The Neumann gap of a hexomino

· · A ·
B C D E
F · · ·

With ∂ψ/∂n = 0 on the boundary of these 6 unit squares, the continuum −∇² has λ₁ = 0. Bound λ₂. Where is its eigenfunction steepest?

Bounds are rounded outwards (lower ones down, upper ones up). Widths come from the printed bounds.

Let m be the mean of ψ on a square. Over adjacent pairs, Σ(m − m′)² ≤ ∫|∇ψ|², and the variance within the squares is at most ∫|∇ψ|²/π². Adding the variances between and within them gives 1/λ₂ ≤ 1/a + 1/π², where a is the gap of the squares' graph Laplacian.

The graph is a tree. Join every pair of squares by its path. By Cauchy–Schwarz, 6/a is at most the largest total length of the paths through one link.

link | smaller side | sizes | each side's summed distances to it | total length
CD | BCF | 3, 3 | 3, 2 | 3×3 + 3×3 + 3×2 = 24
BC | BF | 2, 4 | 1, 5 | 2×4 + 4×1 + 2×5 = 22
BF | F | 1, 5 | 0, 9 | 5 + 9 = 14
AD | A | 1, 5 | 0, 7 | 5 + 7 = 12
DE | E | 1, 5 | 0, 7 | 5 + 7 = 12

So a ≥ 1/4 and λ₂ ≥ 0.243. The Laplacian has the diagonal (1, 2, 2, 3, 1, 1). With 0.324 taken off it, the pivots are 0.676, 1.68, 1.08, 0.270, −3.02, 0.0023. Only E's is negative, so a > 0.324 and λ₂ ≥ 0.313. From above, try a bilinear ψ with these corner values:

  ·   · −13 −11   ·
 16  10  −6 −13 −17
 18  13  −3 −14 −17
 19  20   ·   ·   ·

Summed from A to F, ∫|∇ψ|² = (156 + 220 + 1590 + 508 + 76 + 156)/6 = 451, ∫ψ² = (4218 + 7420 + 1236 + 3166 + 8410 + 11094)/36 = 2962/3 and ∫ψ = 1/4. Without its mean, ψ gives λ₂ ≤ 0.457. On triangles of diameter h, Crouzeix–Raviart elements with Liu's correction, and conforming linear ones, give these lower and upper bounds:

h | edges | lower | upper | width/upper | time
1 | 43 | 0.356 | 0.459 | 22% | 6 ms
1/2 | 158 | 0.382 | 0.422 | 9.5% | 10 ms
1/4 | 604 | 0.393 | 0.408 | 3.7% | 20 ms
1/8 | 2360 | 0.3974 | 0.4032 | 1.4% | 80 ms (also bounding λ₃ to λ₆)

As the last mesh also gives λ₃ ≥ 1.48, the level is simple. An accurate trial state spends these percentages of its kinetic energy in each square, uncertified:

 ·  ·  5  ·
14 50 22  3
 6  ·  ·  ·

B, C and D take 86% of it, on 50% of the area.